Handy–Bessis bounds for the potential 2/r + 0.1r² + r³ (two dimensions, ℓ = 1)

A particle in two dimensions has H = p² + V(r), with V = 2/r + 0.1r² + r³ and ħ = 2m = 1. Its angular momentum is ℓ = 1. Bound the lowest level of this sector, E₀.

Bounds, including derived ones, are rounded outwards (lower ones down, upper ones up). Widths and widening factors come from the printed numbers.

The reduced radial function u obeys −u″ + Uu = Eu, with U = 0.75r⁻² + 2r⁻¹ + 0.1r² + r³, and vanishes at the origin like r^(3/2). The lowest state has no node, so μₜ = ∫rᵗ Gu dr, with G = r^(3/2), are the moments of a positive measure. For a test function Gh, (H − E)Gh = GR with
  R = −h″ − 3r⁻¹h′ + (r³ + 0.1r² + 2r⁻¹ − E)h.
At E = E₀, ∫GRu dr = 0. Taking h = rᵗ gives
  μₜ₊₃ + 0.1μₜ₊₂ − Eμₜ + 2μₜ₋₁ − t(t + 2)μₜ₋₂ = 0
With μ₀ = 1, in terms of E, μ₁, μ₋₁ and μ₂,
  μ₃ = E − 2μ₋₁ − 0.1μ₂
  μ₄ = −2 − 0.1E + Eμ₁ + 3.2μ₋₁ + 0.01μ₂
  μ₅ = 8.2 + 0.01E − 2μ₁ − 0.1Eμ₁ − 0.32μ₋₁ − 0.001μ₂ + Eμ₂
  μ₆ = (−8200 − 10E + 10000E² + 152000μ₁ + 100Eμ₁ + 320μ₋₁ − 20000Eμ₋₁ − 19999μ₂ − 2000Eμ₂)/10000

Their Hankel matrix must be positive, also when weighted by r⁻¹. For instance,
  μ₁μ₃ − μ₂² = Eμ₁ − 0.1μ₁μ₂ − 2μ₁μ₋₁ − μ₂² ≥ 0
  μ₂μ₄ − μ₃² = −E² − 2μ₂ + 0.1Eμ₂ + 4Eμ₋₁ + Eμ₁μ₂ + 2.8μ₂μ₋₁ − 4μ₋₁² ≥ 0
Where that fails, some h has R > 0, which the integral above forbids at E₀. At E = 5.5,
  h = r³ − 20r + 37
  h′ = 3r² − 20
  h″ = 6r
  R = r⁶ + 0.1r⁵ − 20r⁴ + 29.5r³ + 5.7r² + 95r − 243.5 + 134r⁻¹
R is positive for r > 0, with minimum 1.5 at r ≈ 1.06. As h > 0 too, the local energy E + R/h exceeds E, and E₀ > 5.5 (Barta).
At E = 7.7,
  h = r⁵ + 400r⁴ − 3000r³ + 7200r² − 4700r − 2000
  h′ = 5r⁴ + 1600r³ − 9000r² + 14400r − 4700
  h″ = 20r³ + 4800r² − 18000r + 14400
  R = r⁸ + 400.1r⁷ − 2960r⁶ + 6892.3r⁵ − 7058r⁴ + 21395r³ − 71240r² + 95590r − 51600 + 10100r⁻¹
R is positive for r > 0, with minimum 23 at r ≈ 1.68. Here h changes sign at r ≈ 2.23. Kept only where h < 0, so that hR < 0, the test function is a trial state of energy below E, so E₀ < 7.7.
The table has the best bounds found as more moments are used, each with an exactly checked h. Diagonalization guides the search for E. The interval's width is relative to the first excitation energy in this sector, E₁ − E₀ ≈ 6.39.

moments up to | matrix size | E₀ | width | seconds
r⁴ | 3 | ≥ 3.0 | — | 0.01
r⁶ | 4 | ≥ 5.9 | — | 0.02
r⁸ | 5 | [6.44, 7.5] | 0.17 | 0.02
r¹⁰ | 6 | [6.80, 7.02] | 0.034 | 0.03
r¹² | 7 | [6.924, 6.983] | 0.0092 | 0.03
r¹⁴ | 8 | [6.924, 6.9365] | 0.0020 | 0.05
r¹⁶ | 9 | [6.9336, 6.9357] | 3.3×10⁻⁴ | 0.08
r²⁰ | 11 | [6.934211, 6.934255] | 6.9×10⁻⁶ | 0.1
r²⁴ | 13 | [6.9342322, 6.93423400] | 2.8×10⁻⁷ | 0.1

With moments up to r¹⁰: leaving out the matrix weighted by r⁻¹ widens the interval to [6.71, 7.02], by a factor of 1.4. Any positive factor may multiply both the measure and the test function, which changes the recursion. With moments up to r¹⁰, and factors scaled to the diagonalized state's size:

factor | E₀ | width
exp(−0.7r) | [6.891, 7.12] | 0.036
exp(−2r) | [6.81, 6.959] | 0.023
exp(−4r) | [6.84, 7.01] | 0.027
exp(−0.3r²) | [6.9292, 6.971] | 0.0065
exp(−0.6r²) | [6.928, 6.9348] | 0.0011
exp(−1.6r²) | [−60.2, 7.11] | 11

With the factor exp(−0.6r²),
  R = −h″ + (2.4r − 3r⁻¹)h′ + (r³ − 1.34r² + 4.8 + 2r⁻¹ − E)h
  μₜ₊₃ − 1.34μₜ₊₂ + [2.4(t + 2) − E]μₜ + 2μₜ₋₁ − t(t + 2)μₜ₋₂ = 0
At E = 6.926,
  h = r⁵ − 4r⁴ + 1.7r³ − 3r² + 18.3r + 28.7
  h′ = 5r⁴ − 16r³ + 5.1r² − 6r + 18.3
  h″ = 20r³ − 48r² + 10.2r − 6
  R = r⁸ − 5.34r⁷ + 7.06r⁶ + 4.596r⁵ − 5.576r⁴ − 30.1962r³ + 52.92r² − 26.4858r − 0.4162 + 2.5r⁻¹
R is positive for r > 0, with minimum 0.029 at r ≈ 1.24. Also h > 0, so E₀ > 6.926.
At E = 7.05,
  h = r³ + 3r² − 12r − 10
  h′ = 3r² + 6r − 12
  h″ = 6r + 6
  R = r⁶ + 1.66r⁵ − 16.02r⁴ + 11.03r³ + 23.05r² − 10.8r − 25.5 + 16r⁻¹
R is positive for r > 0, with minimum 0.15 at r ≈ 1.78. Here h changes sign at r ≈ 2.73, so E₀ < 7.05.

moments up to | E₀ with this factor | width | seconds
r⁴ | ≥ 6.3 | — | 0.01
r⁶ | [6.55, 7.02] | 0.074 | 0.02
r⁸ | [6.928, 7.00] | 0.011 | 0.02
r¹⁰ | [6.928, 6.9348] | 0.0011 | 0.03
r¹² | [6.93416, 6.93473] | 8.9×10⁻⁵ | 0.04
r¹⁴ | [6.934192, 6.934243] | 8.0×10⁻⁶ | 0.04
r¹⁶ | [6.9342325, 6.9342367] | 6.6×10⁻⁷ | 0.05
r²⁰ | [6.93423373, 6.93423377] | 6.3×10⁻⁹ | 0.08

Perturbation theory about the Coulomb potential −6/r, whose lowest state is r^(3/2) exp(−2r), multiplies that state by 1 + h₁ + h₂ + …, with
  h₁ = (640r − 60r² − 32r³ − 15r⁴)/240
  h₂ = (203650475r² − 45259480r³ − 16984940r⁴ − 5081664r⁵ + 2497040r⁶ + 681600r⁷ + 126000r⁸)/64512000
Its partial sums, of the terms as rounded, compare with the best bounds on E₀ as follows.

order | energy term | sum | (sum − nearer bound)/(E₁ − E₀)
0 and 1 | 26/3 ≈ 8.67 | 8.67 | 0.27
2 | ≈ −3.92 | 4.75 | −0.34
3 | ≈ 15.46 | 20.21 | 2.1
4 | ≈ −332.78 | −312.57 | −50

Let E* be the lowest level for ℓ = 2. With test functions r^(5/2) exp(−0.6r²) h,
  R = −h″ + (2.4r − 5r⁻¹)h′ + (r³ − 1.34r² + 7.2 + 2r⁻¹ − E)h
  μₜ₊₃ − 1.34μₜ₊₂ + [2.4(t + 3) − E]μₜ + 2μₜ₋₁ − t(t + 4)μₜ₋₂ = 0
  μ₃ = −7.2 + E − 2μ₋₁ + 1.34μ₂
  μ₄ = (−29120 + 3350E − 24000μ₁ + 2500Eμ₁ + 5800μ₋₁ + 4489μ₂)/2500
  μ₅ = (−451040 + 224450E − 1858000μ₁ + 167500Eμ₁ + 388600μ₋₁ − 1199237μ₂ + 125000Eμ₂)/125000
At E = 9.43,
  h = r⁵ + 40r⁴ − 227r³ + 220r² + 62r + 694.5
  h′ = 5r⁴ + 160r³ − 681r² + 440r + 62
  h″ = 20r³ + 480r² − 1362r + 440
  R = r⁸ + 38.66r⁷ − 280.6r⁶ + 533.95r⁵ + 64r⁴ − 481.77r³ − 2099.23r² + 5217.54r − 4064.735 + 1079r⁻¹
R is positive for r > 0, with minimum 0.30 at r ≈ 1.49. Also h > 0, so E* > 9.43.
At E = 9.6,
  h = r³ + 100r² − 200r − 200
  h′ = 3r² + 200r − 200
  h″ = 6r + 200
  R = r⁶ + 98.66r⁵ − 334r⁴ + 72.8r³ + 510r² + 179r − 1120 + 600r⁻¹
R is positive for r > 0, with minimum 3.6 at r ≈ 1.75. Here h changes sign at r ≈ 2.68, so E* < 9.6.
Moments up to r²⁰ put E* in [9.44385843, 9.44385848], and E* − E₀ in [2.50962466, 2.50962475].